Charge transfer with three strictly correlated electrons on 9 sites of a kagome lattice

A finite lattice model has three electrons, at most one per site. Along two unit vectors at 60°, the sites are A (2,0), B (3,0), C (2,1), D (0,2), E (1,2), F (2,2), G (3,2), H (0,3), J (0,4):

    A B
     C
  D E F G
   H
    J

The Coulomb pair energy 60/r is rounded to w = 60, 35, 30, 23, 20, 17, 17 at squared distances r² = 1, 3, 4, 7, 9, 12, 13. For 0 ≤ x ≤ 0.9 the mean occupations are ρ = A 0.2, B 1 − x, C 0.3, D 0.2, E 0.9 − x, F 0.2, G x, H 0.2, J x. A plan is a mixture of configurations (lists of occupied sites) with these means, and V(x) is the least mean repulsion of any plan.

The pair energies are
   B  C  D  E  F  G  H  J
A 60 60 30 35 30 23 23 17
B    60 23 30 35 30 20 17
C       35 60 60 35 30 23
D          60 30 20 60 30
E             60 30 60 35
F                60 35 30
G                   23 23
H                      60

Lower bounds. For a potential u on the sites, let c be the least of repulsion minus summed u over the 84 configurations. Averaging over a plan gives V(x) ≥ c + Σ u_i ρ_i(x), a line of slope u_G + u_J − u_B − u_E. Each u below is optimal at the stated x, and a configuration that attains c is in brackets.
1. At x = 0, u = (43, 45, 68, 31, 68, 43, 8, 28, 0) has c = 125 − 156 = −31 (ABE) and Σuρ = 155.6 − 105x, so V ≥ 124.6 − 105x.
2. At x = 0.9, u = (0, 5, 18, 10, 25, 50, 36, 43, 38) has c = 77 − 88 = −11 (AFJ) and Σuρ = 53.5 + 44x, so V ≥ 42.5 + 44x.
3. Lines 1 and 2 cross at x ≈ 0.55, where u = (0, 2, 19, 9, 26, 23, 8, 7, 0) has c = 88 − 34 = 54 (AEG) and Σuρ = 38.9 − 20x, so V ≥ 92.9 − 20x.
4. Lines 1 and 3 cross at x ≈ 0.37, where u = (28, 30, 65, 10, 47, 43, 8, 10, 0) has c = 88 − 83 = 5 (AEG) and Σuρ = 110 − 69x, so V ≥ 115 − 69x.
5. Lines 2 and 3 cross at x ≈ 0.79, where u = (0, 4, 19, 11, 26, 25, 10, 11, 4) has c = 77 − 29 = 48 (AFJ) and Σuρ = 42.5 − 16x, so V ≥ 90.5 − 16x.
6. Lines 1 and 4 cross at x ≈ 0.27, where u = (31, 33, 68, 31, 68, 43, 8, 28, 0) has c = 88 − 107 = −19 (AEG) and Σuρ = 141.2 − 93x, so V ≥ 122.2 − 93x.
7. Lines 3 and 4 cross at x ≈ 0.45, where u = (25, 27, 44, 9, 26, 23, 8, 7, 0) has c = 88 − 59 = 29 (AEG) and Σuρ = 76.4 − 45x, so V ≥ 105.4 − 45x.

Upper bounds. At both ends, and wherever the highest line changes, a plan attains it:
x = 0: 0.2 ABE + 0.2 BCE + 0.2 BDE + 0.2 BEF + 0.1 BCH + 0.1 BEH costs 0.2·125 + 0.2·150 + 0.2·113 + 0.2·125 + 0.1·110 + 0.1·110 = 124.6.
Lines 1 and 6, x = 2.4/12 = 0.2: 0.2 AEG + 0.2 BCH + 0.2 BEJ + 0.1 BCE + 0.1 BDE + 0.1 BDF + 0.1 BEF costs 0.2·88 + 0.2·110 + 0.2·82 + 0.1·150 + 0.1·113 + 0.1·88 + 0.1·125 = 103.6.
Lines 6 and 4, x = 7.2/24 = 0.3: 0.3 BEJ + 0.2 AEG + 0.2 BCH + 0.2 BDF + 0.1 CEG costs 0.3·82 + 0.2·88 + 0.2·110 + 0.2·88 + 0.1·125 = 94.3.
Lines 4 and 7, x = 9.6/24 = 0.4: 0.3 BEJ + 0.2 AEG + 0.2 BDF + 0.2 CGH + 0.1 BCJ costs 0.3·82 + 0.2·88 + 0.2·88 + 0.2·88 + 0.1·100 = 87.4.
Lines 7 and 3, x = 12.5/25 = 0.5: 0.3 BEJ + 0.2 AFJ + 0.2 CGH + 0.1 BDG + 0.1 BEG + 0.1 CDG costs 0.3·82 + 0.2·77 + 0.2·88 + 0.1·73 + 0.1·90 + 0.1·90 = 82.9.
Lines 3 and 5, x = 2.4/4 = 0.6: 0.2 AFJ + 0.2 BDG + 0.2 BEJ + 0.2 CGH + 0.1 CGJ + 0.1 EGJ costs 0.2·77 + 0.2·73 + 0.2·82 + 0.2·88 + 0.1·81 + 0.1·88 = 80.9.
Lines 5 and 2, x = 48/60 = 0.8: 0.3 CGJ + 0.2 AFJ + 0.2 BGH + 0.2 DGJ + 0.1 EGJ costs 0.3·81 + 0.2·77 + 0.2·73 + 0.2·73 + 0.1·88 = 77.7.
x = 0.9: 0.3 CGJ + 0.2 AGJ + 0.2 DGJ + 0.1 BFJ + 0.1 FGH + 0.1 GHJ costs 0.3·81 + 0.2·63 + 0.2·73 + 0.1·82 + 0.1·118 + 0.1·106 = 82.1.
Mixing neighbouring plans attains it in between, so V is exact throughout. Its greatest sag below its end-to-end chord is 18.31, and relative to that the largest gap was 83% with 2 lines, 21% with 3 and 6.7% with 4 to 6.

At a kink two potentials are optimal, so their difference stops a combination of counts n from fluctuating:
x | slope | in every optimal plan
0.2 | −105 → −93 | n(AB) = 1
0.3 | −93 → −69 | n(FGJ) − 5n(H) − 6n(DE) = −5, and also n(DEH) = 1
0.4 | −69 → −45 | 3n(GJ) + 2n(D) − 17n(F) − 18n(CE) = −15, and also n(ABH) = 1
0.5 | −45 → −20 | n(ABC) = 1
0.6 | −20 → −16 | n(HJ) − n(ACE) = 0
0.8 | −16 → 44 | 35n(J) + 33n(H) + 27n(G) + 26n(F) + 2n(B) + n(A) = 62, and also n(AG) = 1
For any bias b between −16 and 44, V(x) − bx is least at x = 0.8.